A ladder of bounds on the lowest ¹Σg⁺, ³Σu⁺ and ¹Σu⁺ levels of CH₂⁶⁺ (line, R = 0.6 bohr)

Two electrons move in the continuum around fixed nuclei: H(1), C and H(2) lie on a line in that order, with spacing R, where R = 0.6. In atomic units Ĥ = h₁ + h₂ + 1/r₁₂, with h = −∇²/2 − 1/r_H(1) − 6/r_C − 1/r_H(2). Energies omit the nuclear repulsion, 2·6/0.6 + 1/1.2 ≈ 20.833. The point group is D∞h, of whose rotations about the z axis only multiples of 45° are used to sort the states. In each of the sectors ¹Σg⁺ (totally symmetric), ³Σu⁺ (transforming like z) and ¹Σu⁺, the levels are E₀ ≤ E₁ ≤ …, with each multiplet counted once. Enclose E₀.

Bounds are rounded outwards (lower ones and ρ down, upper ones up). Percentage gaps come from the printed numbers.

The simplest bound unites the centres. With the hydrogen-like g_A = −∇²/2 − 8/r_A, h = (1/8)g_H(1) + (3/4)g_C + (1/8)g_H(2), so dropping the repulsion and filling each g's shells gives at least −64 for singlets (1s²) and −40 for triplets (1s 2s). The states of h below −1.7 are counted by the eigenvalues above 1 of its Birman–Schwinger kernel. Expanding that in 1950 Sturmians, with a bound on the rest, shows that eigenvalue number 31 is at most 0.883, so there are only 30: 6×σg + 4×σu + 4×πu + 2×πg + 2×δg + δu + φu. Gaussian orbitals |i⟩ approximate those, and 2×πu + 3×σg + 2×σu + πg + δg more allow for correlation. Bounds on their residuals prove h ≥ Σ eᵢ|i⟩⟨i| − 1.7(1 − P), where P projects on all 43. These are the main ones used below, with their radius about the centre of charge, their mean inverse distance from each kind of centre (which shows where they sit) and their e:

orbital | √⟨r²⟩ | ⟨1/r_H(1)⟩ | ⟨1/r_C⟩ | e
1σg | 0.288 | 1.67 | 6.01 | −21.332
1σu | 0.747 | 1.84 | 1.75 | −7.895
2σg | 0.937 | 1.32 | 1.78 | −6.889
3σg | 1.3 | 1.09 | 0.95 | −3.827
2σu | 1.7 | 0.80 | 0.82 | −3.460
4σg | 2.0 | 0.66 | 0.82 | −3.200
3σu | 2.3 | 0.55 | 0.52 | −2.048
4σu | 3.1 | 0.46 | 0.47 | −1.951

¹Σg⁺ has 9·10/2 (σg⊗σg) + 6·7/2 (σu⊗σu) + 6·7/2 (πu⊗πu) + 3·4/2 (πg⊗πg) + 3·4/2 (δg⊗δg) + 1·2/2 (δu⊗δu) + 1·2/2 (φu⊗φu) = 101 configurations. ³Σu⁺ has 9·6 (σg⊗σu) + 6·3 (πu⊗πg) + 3·1 (δg⊗δu) = 75 configurations. ¹Σu⁺ has 9·6 (σg⊗σu) + 6·3 (πu⊗πg) + 3·1 (δg⊗δu) = 75 configurations. Without repulsion a configuration has its bare energy, the sum of its e. A state with an electron outside P is only known to lie above −21.332 − 1.7 = −23.032, a ceiling on every bound from these orbitals. Bazley's projection restores part of the repulsion: by Cauchy–Schwarz, 1/r₁₂ is at least the operator that is (Q r₁₂ Q)⁻¹ on a set Q of configurations and 0 elsewhere, so that replacement lowers every level.

Alone in Q, a configuration is lifted by 1/⟨r₁₂⟩, which is less than its true ⟨1/r₁₂⟩, while the others stay at their bare energies. The lowest few are:

sector | configuration | bare | ⟨r₁₂⟩ | bare + 1/⟨r₁₂⟩ | ⟨1/r₁₂⟩
¹Σg⁺ | (1σg)² | −21.332 − 21.332 = −42.664 | 0.3636 | −39.91 | 3.76
¹Σg⁺ | 1σg 2σg | −21.332 − 6.889 = −28.221 | 0.8991 | −27.11 | 1.63
¹Σg⁺ | 1σg 3σg | −21.332 − 3.827 = −25.159 | 1.257 | −24.36 | 0.952
¹Σg⁺ | 1σg 4σg | −21.332 − 3.200 = −24.532 | 1.878 | −24.00 | 0.765
³Σu⁺ | 1σg 1σu | −21.332 − 7.895 = −29.227 | 0.7697 | −27.93 | 1.54
³Σu⁺ | 1σg 2σu | −21.332 − 3.460 = −24.792 | 1.662 | −24.19 | 0.764
³Σu⁺ | 1σg 3σu | −21.332 − 2.048 = −23.380 | 2.196 | −22.92 | 0.520
³Σu⁺ | 1σg 4σu | −21.332 − 1.951 = −23.283 | 2.975 | −22.95 | 0.448
¹Σu⁺ | 1σg 1σu | −21.332 − 7.895 = −29.227 | 0.7065 | −27.81 | 1.84
¹Σu⁺ | 1σg 2σu | −21.332 − 3.460 = −24.792 | 1.652 | −24.19 | 0.840
¹Σu⁺ | 1σg 3σu | −21.332 − 2.048 = −23.380 | 2.196 | −22.92 | 0.522
¹Σu⁺ | 1σg 4σu | −21.332 − 1.951 = −23.283 | 2.971 | −22.95 | 0.478

With Q made of all configurations of the lowest orbitals (38 s in all), each sector's first two levels are bounded as follows:

orbitals | size of Q in ¹Σg⁺ | E₀ ≥ | E₁ ≥ | size of Q in ³Σu⁺ | E₀ ≥ | E₁ ≥ | size of Q in ¹Σu⁺ | E₀ ≥ | E₁ ≥
1 | 1 | −39.914 | −28.221 | 0 | −29.227 | −24.792 | 0 | −29.227 | −24.792
2 | 2 | −39.906 | −28.221 | 1 | −27.928 | −24.792 | 1 | −27.812 | −24.792
3 | 4 | −39.801 | −27.039 | 2 | −27.912 | −24.792 | 2 | −27.811 | −24.792
5 | 5 | −39.794 | −27.029 | 2 | −27.912 | −24.792 | 2 | −27.811 | −24.792
8 | 9 | −39.794 | −27.027 | 4 | −27.909 | −24.792 | 4 | −27.802 | −24.792
13 | 14 | −39.787 | −27.027 | 8 | −27.869 | −24.163 | 8 | −27.750 | −24.147
18 | 29 | −39.762 | −26.976 | 18 | −27.867 | −24.161 | 18 | −27.748 | −24.146
30 | 49 | −39.749 | −26.960 | 34 | −27.855 | −24.136 | 34 | −27.731 | −24.118
35 | 74 | −39.643 | −26.877 | 52 | −27.804 | −24.093 | 52 | −27.639 | −24.060
43 | 101 | −39.313 | −26.755 | 75 | −27.753 | −24.074 | 75 | −27.562 | −24.030

For a normalized ψ of K symmetrized correlated Gaussians, λ = ⟨Ĥ⟩ is an upper bound and r = (Ĥ − λ)ψ is the residual. If λ < ρ ≤ E₁, then (Ĥ − E₀)(Ĥ − ρ) ≥ 0, which gives Temple's E₀ ≥ λ − ‖r‖²/(ρ − λ). Even with half its kinetic energy, h is certified to stay above −41. So with T the electrons' kinetic energy and any s > 0, Ĥ + c ≥ (T + s)/2 for c = 82 + s/2. Dividing the product by Ĥ + c discounts the residual's short wavelengths, and gives the weighted bound E₀ ≥ λ − μ(ρ + c)/(ρ − λ) for a certified μ ≥ 2⟨r|(T + s)⁻¹|r⟩. Both norms are rounded up far enough to cover the rounding of λ.

¹Σg⁺ has ρ = −26.755, s = 20 and c = 92:

K | λ | ‖r‖² | μ | Temple's bound | weighted bound | seconds
2 | −38.310 | 632 | 1.62 | −93.1 | −47.458 | 0.09
4 | −38.877 | 431 | 0.428 | −74.5 | −41.181 | 0.2
8 | −39.039 | 147 | 0.0518 | −51.1 | −39.315 | 0.5
16 | −39.0581 | 94.7 | 0.00788 | −46.76 | −39.0999 | 1.1
32 | −39.06100 | 33.6 | 0.000481 | −41.80 | −39.06356 | 2.3
64 | −39.061177 | 11.4 | 2.73×10⁻⁵ | −39.988 | −39.061322 | 6.1
128 | −39.0611859 | 5.45 | 2.62×10⁻⁶ | −39.505 | −39.0611998 | 20

In the last row ρ − λ = 12.3061859, so the weighted bound subtracts 2.62×10⁻⁶·65.245/12.3061859 ≤ 0.0000139.

³Σu⁺ has ρ = −24.074, s = 20 and c = 92:

K | λ | ‖r‖² | μ | Temple's bound | weighted bound | seconds
2 | −26.993 | 364 | 1.28 | −151.7 | −56.779 | 0.1
4 | −27.536 | 256 | 0.367 | −101.5 | −34.737 | 0.2
8 | −27.688 | 156 | 0.0907 | −70.9 | −29.393 | 0.5
16 | −27.729 | 55.8 | 0.0121 | −43.0 | −27.954 | 1
32 | −27.7337 | 25.8 | 0.00142 | −34.79 | −27.7601 | 2.7
64 | −27.73424 | 10.6 | 9.36×10⁻⁵ | −30.64 | −27.73598 | 6.2
128 | −27.734276 | 4.83 | 1.21×10⁻⁵ | −29.06 | −27.734501 | 21

In the last row ρ − λ = 3.660276, so the weighted bound subtracts 1.21×10⁻⁵·67.926/3.660276 ≤ 0.000225.

¹Σu⁺ has ρ = −24.03, s = 20 and c = 92:

K | λ | ‖r‖² | μ | Temple's bound | weighted bound | seconds
2 | −26.777 | 372 | 1.27 | −162.2 | −58.202 | 0.1
4 | −27.311 | 259 | 0.358 | −106.3 | −34.728 | 0.2
8 | −27.456 | 151 | 0.0865 | −71.6 | −29.173 | 0.4
16 | −27.495 | 81.0 | 0.0162 | −50.9 | −27.813 | 0.9
32 | −27.5009 | 33.2 | 0.00203 | −37.07 | −27.5407 | 1.9
64 | −27.50177 | 11.0 | 0.000133 | −30.68 | −27.50438 | 5.3
128 | −27.501823 | 5.53 | 1.22×10⁻⁵ | −29.10 | −27.502062 | 17

In the last row ρ − λ = 3.471823, so the weighted bound subtracts 1.22×10⁻⁵·67.97/3.471823 ≤ 0.000239.

Here are the lower bounds together. In brackets is each one's gap to the best upper bound, relative to the ionization energy (the ion's ground energy, from a separate trial function, less this level's upper bound: −21.331 + 39.061 = 17.730 for ¹Σg⁺, −21.331 + 27.734 = 6.403 for ³Σu⁺, −21.331 + 27.501 = 6.170 for ¹Σu⁺).

method | ¹Σg⁺ | ³Σu⁺ | ¹Σu⁺
united centres | −64 (141%) | −40 (192%) | −64 (592%)
bare | −42.664 (20%) | −29.227 (23%) | −29.227 (28%)
Bazley, one configuration | −39.914 (4.8%) | −27.928 (3.0%) | −27.812 (5.0%)
Bazley, 43 orbitals | −39.313 (1.4%) | −27.753 (0.29%) | −27.562 (0.98%)
Temple | −39.505 (2.5%) | −29.06 (21%) | −29.10 (26%)
weighted | −39.0611998 (0.000078%) | −27.734501 (0.0035%) | −27.502062 (0.0039%)
E₀ ∈ | [−39.0611998, −39.0611859] | [−27.734501, −27.734276] | [−27.502062, −27.501823]

³Σu⁺ − ¹Σg⁺ is in [11.3266849, 11.3269238], and the first row whose bound on ³Σu⁺ proves that order is "bare". ¹Σu⁺ − ¹Σg⁺ is in [11.5591239, 11.5593768], and the first row whose bound on ¹Σu⁺ proves that order is "bare". Adding at least 20.833 for the centres puts ¹Σg⁺ above −18.229, at least 14.118 above separated ground-state C⁴⁺ + H⁺ + H⁺ (at most −(6 − 5/16)² ≤ −32.347, by a screened 1s² trial function). Adding at least 20.833 for the centres puts ³Σu⁺ above −6.902, at least 11.598 above separated ground-state C⁵⁺ + H + H⁺ (−18 − 1/2 = −18.5). The lowest triplet is ³Σu⁺, as the same methods give ³Σg⁺ ≥ −27.000, ³Πu ≥ −26.759, ³Πg ≥ −24.084 and at least −23.940 in every other sector. The last trial functions have these means, which are not bounds (Σ runs over the electrons, and equivalent centres are averaged):

state | kinetic energy | r₁₂ | 1/r₁₂ | Σ1/r_H(1) | Σ1/r_C
¹Σg⁺ | 32.550 | 0.393 | 3.449 | 3.341 | 11.396
³Σu⁺ | 23.184 | 0.821 | 1.444 | 3.439 | 7.580
¹Σu⁺ | 23.169 | 0.792 | 1.613 | 3.396 | 7.582